Size consistency of a 2-RDM bound: 4 electrons in 4 orbitals of triplet aminoacetonitrile with its C2–C3 bond stretched to 2.20 Å, far from 3 electrons in 4 orbitals of the radical B=[C]S

A. Triplet aminoacetonitrile (C₂H₄N₂, SMILES NCC#N, with its heavy atoms numbered from the left), with its C2–C3 bond stretched from 1.57 to 2.20 Å. Bond lengths in Å: C3–N4 1.21. We keep 4 electrons in 4 localized ROHF/cc-pVDZ orbitals of the triplet, and freeze the other 26. Filled in the mean field: 1 = sp(C3). Half filled: 2 = σ(C2–C3), 3 = π(C3–N4). Empty: 4 = σ*(C2–C3–N4).

B. The radical CH₂BS (SMILES B=[C]S). Bond lengths in Å: B–C 1.35. We keep 3 electrons in 4 localized ROHF/6-31G* orbitals of the doublet, and freeze the other 26. Filled in the mean field: 5 = σ(B–C). Half filled: 6 = π(B–C). Empty: 7 = π*(B–C), 8 = σ*(B–C).

H = Σ h_pq E_pq + ½ Σ (pq|rs)(E_pq E_rs − δ_qr E_ps), where E_pq = a_p†a_q + b_p†b_q, and a and b annihilate up and down electrons. Our bounds are for this finite model, defined by these rounded integrals, with h_pq = h_qp, (pq|rs) = (qp|rs) = (rs|pq) and all others zero. All energies are in millihartree.
h11 = −1844, h22 = −1202, h33 = −1467, h44 = −1299, h55 = −1964, h66 = −1220, h77 = −953, h88 = −618, h12 = 38, h13 = 17, h14 = 85, h23 = 129, h24 = 165, h34 = −180, h58 = 105, h67 = 58
(11|11) = 625, (11|22) = 339, (11|33) = 340, (11|44) = 493, (22|22) = 459, (22|33) = 237, (22|44) = 335, (33|33) = 603, (33|44) = 449, (44|44) = 519, (55|55) = 694, (55|66) = 472, (55|77) = 464, (55|88) = 634, (66|66) = 402, (66|77) = 401, (66|88) = 454, (77|77) = 437, (77|88) = 472, (88|88) = 624
(12|12) = 48, (13|13) = 10, (14|14) = 66, (23|23) = 10, (24|24) = 68, (34|34) = 101, (56|56) = 72, (57|57) = 25, (58|58) = 122, (67|67) = 107, (68|68) = 30, (78|78) = 43
(11|12) = −62, (11|13) = −7, (11|14) = −43, (11|23) = −31, (11|24) = −70, (11|34) = 87, (22|12) = 47, (22|13) = −3, (22|14) = −12, (22|23) = 16, (22|24) = 69, (22|34) = 51, (33|12) = −23, (33|13) = −7, (33|14) = −9, (33|23) = −5, (33|24) = −67, (33|34) = −97, (44|12) = −28, (44|13) = −9, (44|14) = −34, (44|23) = −22, (44|24) = −63, (44|34) = 39, (55|58) = −69, (55|67) = −33, (66|58) = −37, (66|67) = −30, (77|58) = −20, (77|67) = −1, (88|58) = −57, (88|67) = −19
(12|13) = −11, (12|14) = −24, (12|23) = 14, (12|24) = 42, (12|34) = −6, (13|14) = 24, (13|23) = −1, (13|24) = −2, (14|24) = −3, (14|34) = −11, (23|24) = 22, (23|34) = −17, (24|34) = −4, (56|57) = −9, (56|68) = −1, (56|78) = 51, (57|68) = 26, (57|78) = −2, (58|67) = 85, (68|78) = 3

A and B are so far apart that they don't interact, but we treat them as one system, so N = 7. Does the error of a lower bound add over the two, and how cheaply can we bound the energy E of the lowest doublet to within 0.3, using no density matrix that covers a whole molecule? The variational 2-RDM (two-electron reduced density matrix) lower bound, or bootstrap, is a semidefinite program. Its unknowns are the one- and two-body moments (expectation values), and it minimizes ⟨H⟩ under conditions that the true state meets. The moments that it finds, the minimizer, need not be those of any state. They can be taken real, and averaged over spin rotations, the changes of orbitals' signs that leave H unchanged and a common phase of A's orbitals. For an open shell, averaging over rotations makes the program smaller but the bound weaker. We start with the sum rules ⟨N⟩ = 7, ⟨E_pq N⟩ = 7⟨E_pq⟩ and ⟨S²⟩ = ¾, and with ⟨O†O⟩ ≥ 0 for every O that removes two electrons (the P condition), adds two (Q) or moves one (G). At each step we try further conditions, going on to larger ones, up to a limit, if none gains much. We shortlist them by their results, and from that list keep the cheapest that meets the target, or else the cheapest that gains at least three quarters as much as the best.

For orbital 1, say, α1 = a1†a1, β1 = b1†b1, α1′ = 1 − α1, n1 = E11, m1 = 2 − n1, q1 = n1 − 1, S1 is its spin, and z1, s1 and d1 project on zero, single and double occupation. A configuration lists the number of electrons in each orbital. The upper bound comes from a trial state, here the lowest doublet eigenvector, at −7912.894. Its main configurations, with their weights rounded down, are 21102100 48.1%, 20202100 29.0%, 11202100 9.7%, 11112100 3.7%, 12102100 2.8%, 22002100 2.3%. Numbers are computed in floating point unless they are called proved. Proved bounds are rounded outwards. Unproved energies and gains can be off by 1 in their last digit, as we round them so that they add up. Working uses the printed numbers, an expectation value given without working uses the unrounded moments, and a 0 may be a small number rounded.

The best way to share the electrons is A with 4 electrons and spin 0, at −4318.391, and B with 3 electrons and spin ½, at −3594.503. On each alone, P, Q and G leave gaps of 2.666 and 1.073, which add up to 3.739. H has no terms that link A and B, so equally good minimizers can differ in the moments that do, and a difference or violation there may cost no energy.

Step 1. P, Q and G give −7917.468, which leaves a gap of 4.574. We show a few of the moments, rounded, in units of 10⁻⁴. We mostly pick ones that differ a lot from the trial state's, or that a test below depends on.
moment | meaning | trial state | minimizer
d4 | σ*(C2–C3–N4) of A doubly occupied | 85 | 185
d8 | σ*(B–C) of B doubly occupied | 20 | 21
z5 | σ(B–C) of B empty | 23 | 32
m1n4 | holes in sp(C3) of A times electrons in σ*(C2–C3–N4) of A | 529 | 786
n4m5 | electrons in σ*(C2–C3–N4) of A times holes in σ(B–C) of B | 7 | 168
S7·S8 | spin correlation of π*(B–C) of B and σ*(B–C) of B | −13 | −25
E41² | a pair from sp(C3) of A to σ*(C2–C3–N4) of A | −898 | −1550
Against the trial state, the minimizer changes the terms of H that move no electrons by +0.03. Among the others, it saves most on moving a pair from sp(C3) of A to σ*(C2–C3–N4) of A (−4.30), then two electrons from σ(B–C) of B and π(B–C) of B to π*(B–C) of B and σ*(B–C) of B (−1.92), then a pair from π(C3–N4) of A to σ*(C2–C3–N4) of A (−1.73).

From the trial state to the minimizer, A's mean number of electrons goes 4.0000 → 4.0011, its variance 0.0000 → 0.0015 and its squared spin 0.0000 → 0.0053. A's energy changes by −3.623, and B's by −0.951.

At each step we separately build a bound on each molecule's own energy, and may reserve a numbered test for one of them, even if other kinds of test promise more. To find the other numbered tests, we scan thousands of simple inequalities at the minimizer, and pick a few that it breaks, favouring short ones with a large estimated gain.

(1) An odd number of electrons in π*(B–C) of B leaves a net spin. With Y = n7 − 1 and T = 2 S5 + S7 + 2 S8, Y + 2Tz is odd, so its square is at least 1, and averaging over rotations gives 3Y² + 4T² ≥ 3.
⟨Y²⟩ = ⟨1 − n7 + 2 d7⟩ = 10000 − 63 + 2(5) = 9947
⟨T²⟩ = ⟨3 s5 + ¾ s7 + 3 s8 + 4 S5·S7 + 8 S5·S8 + 4 S7·S8⟩ = 3(29) + ¾(53) + 3(43) + 4(12) + 8(−25) + 4(−25) = 3.75
⟨3Y² + 4T² − 3⟩ = 3(9947) + 4(3.75) − 30000 = −144, which is impossible. The trial state gives 79.

(2) The spin of σ*(B–C) of B can't pair fully with σ(B–C) of B and π*(B–C) of B at once. They have spin j ≤ 1, and its product with a spin ½ is at least −(j + 1)/2. So S8·(S5 + S7) ≥ −s8.
⟨s8 + S5·S8 + S7·S8⟩ = 43 + (−25) + (−25) = −7, which is impossible. The trial state gives 0.9.

(3) Let F be the part of H on molecule A.
Diagonalizing it for each number of electrons and spin that can occur there, and rounding down to eighths, shows that F is at least: (0, 0) 0, (1, ½) −1862.875, (2, 0) −3094.375, (2, 1) −3094.875, (3, ½) −3921.5, (3, 3/2) −3700.5, (4, 0) −4318.5, (4, 1) −4220.375, (4, 2) −3922, (5, ½) −4278.5, (5, 3/2) −3972.75, (6, 0) −3845.625, (6, 1) −3585.875, (7, ½) −2806.25, (8, 0) −1252.
With X = n1 + n2 + n3 + n4 − 4 and T = S1 + S2 + S3 + S4, it follows that F ≥ L = −4319.25 − 178 X + 182 X² + 49 T². This is a subsystem constraint.
As plain numbers, the minimizer has ⟨F⟩ = −4322.01, ⟨X⟩ = 0.0011, ⟨X²⟩ = 0.0015 and ⟨T²⟩ = 0.0053, so ⟨F − L⟩ = −4322.01 + 4319.25 + 178(0.0011) − 182(0.0015) − 49(0.0053) ≈ −3.1, which is impossible. The trial state gives 0.86. Mixing in 3.1/3.96 ≈ 78% of the trial state would repair it, so alone it can close at most that much of the gap.

Erdahl's T1 condition is ⟨O†O + OO†⟩ ≥ 0 for any sum O of products of three annihilators. The three-body terms cancel. T2 is like T1, but for products of a creator followed by two annihilators. Braces limit O to some orbitals. Three sets in braces give the orbitals for each of O's three factors. Doublet or quartet limits O to that spin. We can ask that a few orbitals have a positive reduced density matrix, with only the electron numbers and spins that the other orbitals can complete. Its higher moments are new unknowns, shared with any other condition on those orbitals. A triangle inequality says that the probabilities of an occupation pattern on three spin orbitals and of its opposite have a nonnegative sum. The Brillouin conditions are ⟨[H, E_pq]⟩ = 0, which holds in any eigenstate.
A condition's cost is its number of Lagrange multipliers: one for an equation or inequality, and r(r + 1)/2 for each spin block with r rows, which makes 6304 for P, Q and G. Its least eigenvalue is that of its matrix at the current minimizer, in the moments' units, with a row for each distinct product of operators. Its gain is the rise in the bound when we add it and solve again. A density matrix has a row for each allowed state. Higher moments are chosen to make the least eigenvalue as large as possible, even where kept conditions share them.
We usually include T1 or T2 on one whole molecule, drawn at random. To search for good orbitals for another condition, we estimate the gains of many choices, solve with up to three of the most promising, and list the best. Other candidates may just take the orbitals of a numbered test. In all we solve with 16 conditions, and list 12.
condition | cost | least eigenvalue | gain
(3) alone | 1 | – | 2.478
Brillouin conditions | 28 | – | 0.000
density matrix of {5,7,8} | 105 | −0.65 | 0.844
T1 on {3,4}{1,2,3}{2,3,4} | 146 | −86 | 2.721
(1) for every choice of orbitals | 168 | – | 0.245
(2) for every choice of orbitals | 168 | – | 0.221
quartet T2 on {1,2,3,4} | 300 | −74 | 2.118
T1 on {1,2,3,4,8} | 875 | −89 | 3.247
density matrix of {1,2,4,8} | 944 | −1.8 | 1.661
all triangle inequalities | 1120 | −30 | 0.496
doublet T2 on {1,2,3,4}†{3,4}{1,2,3,4} | 1176 | −102 | 2.442
T2 on {5,6,7,8} | 2380 | −20 | 1.162
Nothing comes from the Brillouin conditions, since P, Q and G are the same in any orbitals, so that no rotation of the minimizer can lower its energy. We keep (3) alone, and the gap falls to 2.096.

Step 2.
moment | meaning | trial state | minimizer
z5 | σ(B–C) of B empty | 23 | 30
q6n7 | excess electrons in π(B–C) of B times electrons in π*(B–C) of B | −37 | −48
S4·S6 | spin correlation of σ*(C2–C3–N4) of A and π(B–C) of B | 0 | −53
S7·S8 | spin correlation of π*(B–C) of B and σ*(B–C) of B | −13 | −25
E41² | a pair from sp(C3) of A to σ*(C2–C3–N4) of A | −898 | −1469

A's mean number of electrons goes 4.0000 → 3.9975, its variance 0.0000 → 0.0001 and its squared spin 0.0000 → 0.0000. A's energy changes by −0.380, and B's by −1.716.

(4) This tests the spins and occupations of σ(B–C) of B, π*(B–C) of B and σ*(B–C) of B with the T2 operators u = b8†a7a8 and v = b5†a5a7, writing (u,v) for ⟨u†v + vu†⟩.
(u,u) = ⟨α7α8β8′ + α7′α8′β8⟩ = ⟨½ n8 − d8 + ⅔ S7·S8⟩ = ½(85) − 21 + ⅔(−25) ≈ 4.8
(v,v) = ⟨α5β5′α7 + α5′β5α7′⟩ = ⟨½ m5 − z5 + ⅔ S5·S7⟩ = ½(89) − 30 + ⅔(12) = 22.5
(u,v) = ⟨a5†b8†b5a8⟩ = ⟨−⅔ S5·S8⟩ = −⅔(−25) ≈ 16.7
For O = 3u − 2v, (O,O) = 9(4.8) + 4(22.5) − 12(16.7) ≈ −67, which is impossible. The trial state gives 0.5.

(5) The spin of π*(B–C) of B can couple to σ(B–C) of B only while that holds one electron, and S5·S7 is −¾ in a singlet and ¼ in a triplet. So S5·S7 ≤ ¼ s5.
⟨¼ s5 − S5·S7⟩ = ¼(30) − 12 = −4.5, which is impossible. The trial state gives 0.9.

(6) X = q6 + n7, the electrons in π(B–C) of B and π*(B–C) of B less 1, takes integer values, so X² ≥ X.
⟨X⟩ = ⟨q6 + n7⟩ = −33 + 63 = 30
⟨X²⟩ = ⟨1 + n7 − s6 + 2 d7 + 2 q6n7⟩ = 10000 + 63 − 9967 + 2(5) + 2(−48) = 10
⟨½X(X − 1)⟩ = ½(10) − ½(30) = −10, which is impossible. The trial state gives 3.4.

T2′ extends T2 by letting each of its two squares add its own single annihilators, on any of the same orbitals, to O.
We solve with 16 conditions, and list 12.
condition | cost | least eigenvalue | gain
(4) with any coefficients | 3 | −5.2 | 0.452
density matrix of {6,7} | 15 | −1.4 | 0.037
density matrix of {5,7} | 15 | −2.1 | 0.078
(6) for every choice of orbitals | 28 | – | 0.037
density matrix of {5,7,8} | 105 | −0.63 | 0.912
T1 on {5,6}{5,7,8}{6,7,8} | 181 | −12 | 0.669
T1 on {1,2,3,4} | 220 | −75 | 0.769
T1 on {5,6,7,8} | 220 | −12 | 0.748
T2 on {5,7,8} | 423 | −7.6 | 0.750
T2′ on {5,7,8} | 606 | −9.3 | 0.793
all triangle inequalities | 1120 | −8.5 | 0.294
quartet T2 on {2,4,5,7,8} | 1275 | −5.7 | 0.745
We keep the density matrix of {5,7,8}, and the gap falls to 1.184.

Step 3.
moment | meaning | trial state | minimizer
d4 | σ*(C2–C3–N4) of A doubly occupied | 85 | 202
m1n4 | holes in sp(C3) of A times electrons in σ*(C2–C3–N4) of A | 529 | 908
m5q6 | holes in σ(B–C) of B times excess electrons in π(B–C) of B | −37 | −23
S6·S8 | spin correlation of π(B–C) of B and σ*(B–C) of B | 0 | 12
E41² | a pair from sp(C3) of A to σ*(C2–C3–N4) of A | −898 | −1475

A's mean number of electrons goes 4.0000 → 3.9993, its variance 0.0000 → 0.0002 and its squared spin 0.0000 → 0.0000. A's energy changes by −0.703, and B's by −0.481.

(7) An odd number of electrons in molecule B leaves a net spin. With Y = m5 − q6 − n7 − n8 and T = S5 − S6 + S7 + S8, Y + 2Tz is odd, so 3Y² + 4T² ≥ 3.
⟨Y²⟩ = ⟨1 + m5 + n7 + n8 + 2 z5 − s6 + 2 d7 + 2 d8 − 2 m5q6 − 2 m5n7 − 2 m5n8 + 2 q6n7 + 2 q6n8 + 2 n7n8⟩ = 2
⟨T²⟩ = ⟨¾ s5 + ¾ s6 + ¾ s7 + ¾ s8 − 2 S5·S6 + 2 S5·S7 + 2 S5·S8 − 2 S6·S7 − 2 S6·S8 + 2 S7·S8⟩ = 7472
⟨3Y² + 4T² − 3⟩ = 3(2) + 4(7472) − 30000 = −106, which is impossible. The trial state gives 0.4.

We solve with 13 conditions, and list 10.
condition | cost | least eigenvalue | gain
(7) alone | 1 | – | 0.056
Brillouin conditions | 28 | – | 0.001
T1 on {5,6}{7,8}{5,6,7,8} | 146 | −11 | 0.218
quartet T2 on {1,2,3,4} | 300 | −77 | 0.276
doublet T2 on {1,2,3,4}†{1,2}{1,4} | 406 | −88 | 0.000
T2′ on {5,7,8} | 606 | 0 | 0.000
T1 on {1,5,6,7,8} | 875 | −11 | 0.249
density matrix of {1,5,6,8} | 944 | −0.24 | 0.100
all triangle inequalities | 1120 | −7.9 | 0.012
T2 on {5,6,7,8} | 2380 | −12 | 0.262
The last addition has cut the gain of T2′ on {5,7,8} from 0.793 to 0.000. We keep T1 on {5,6}{7,8}{5,6,7,8}, and the gap falls to 0.966.

Step 4.
moment | meaning | trial state | minimizer
d4 | σ*(C2–C3–N4) of A doubly occupied | 85 | 203
m1n4 | holes in sp(C3) of A times electrons in σ*(C2–C3–N4) of A | 529 | 908
S1·S4 | spin correlation of sp(C3) of A and σ*(C2–C3–N4) of A | 83 | 130
S4·S6 | spin correlation of σ*(C2–C3–N4) of A and π(B–C) of B | 0 | −52
E41² | a pair from sp(C3) of A to σ*(C2–C3–N4) of A | −898 | −1476
Against the trial state, the minimizer changes the terms of H that move no electrons by +6.64. Among the others, it saves most on moving a pair from sp(C3) of A to σ*(C2–C3–N4) of A (−3.82), then a pair from π(C3–N4) of A to σ*(C2–C3–N4) of A (−2.36).

A's mean number of electrons goes 4.0000 → 3.9996, its variance 0.0000 → 0.0000 and its squared spin 0.0000 → 0.0000. A's energy changes by −0.790, and B's by −0.176.

(8) W = S3·S4 − S1·S4 vanishes unless σ*(C2–C3–N4) of A has an unpaired electron. If only orbital 3 has one too, W ≥ −¾, and if only 1 has, W ≥ −¼. If both have, W is 0 in the quartet and ±½√3 in the doublets. So, rounding down, W ≥ −⅞ s4.
⟨⅞ s4 + S3·S4 − S1·S4⟩ = ⅞(543) + (−419) − 130 ≈ −74, which is impossible. The trial state gives 50.

We solve with 14 conditions, and list 10.
condition | cost | least eigenvalue | gain
Brillouin conditions | 28 | – | 0.000
T1 on {4}{1,2,3}{1,2,3,4} | 84 | −71 | 0.000
density matrix of {1,3,4} | 105 | −8.3 | 0.000
T1 on {5,6,7,8} | 220 | −1.6 | 0.031
quartet T2 on {1,2,3,4} | 300 | −76 | 0.274
(8) for every choice of orbitals | 336 | – | 0.000
T2′ on {1,2,3} | 606 | −81 | 0.000
T1 on {1,2,3,4,8} | 875 | −77 | 0.754
density matrix of {1,2,3,6} | 944 | −1.5 | 0.000
quartet T2 on {1,2,3,4,6} | 1275 | −76 | 0.274
We keep T1 on {1,2,3,4,8}, and the gap falls to 0.212.

In place of our additions, the density matrices of {1,2,3,4} and {5,6,7,8} would treat each molecule exactly, cost 1888 and leave 0.000. Since H conserves A's number of electrons, we could also fix it with further sum rules, and take the least of the bounds for all possible numbers. For those nearest the trial state's, P, Q and G alone then give −7490.680 for 3, −7916.823 for 4 and −7527.961 for 5.

Our four additions cost 1127, and meet the target. Leaving out each addition in turn would lose 0.000, 0.534, 0.247 and 0.754. So (3), the costliest that the target can spare, could now be dropped, which would save 1 and leave a gap of 0.212. For comparison, P, Q and G would leave 0.597 with all of T1 at a cost of 15792, or 0.003 with all of T2′ at a cost of 164856.

For the member of the multiplet with Sz = S, which S₊ annihilates, instead of the average over rotations, P, Q and G alone would cost 18200 and leave an energy gap of 3.448.

For the conditions that we kept, the Lagrange multipliers write H as a constant plus terms with nonnegative expectation values (a sum-of-squares certificate, too long to print). Rounding them and the trial state, checking in exact arithmetic and rounding the result outwards proves −7913.106 ≤ E ≤ −7912.893.
Evaluating the certificate in the trial state shows where the remaining gap is, rounded so as to add up: 0.026 in P, 0.012 in Q, 0.133 in G, 0.004 in the density matrix of {5,7,8}, 0.035 in T1 on {5,6}{7,8}{5,6,7,8} and 0.002 in T1 on {1,2,3,4,8}. The other condition has under 0.001.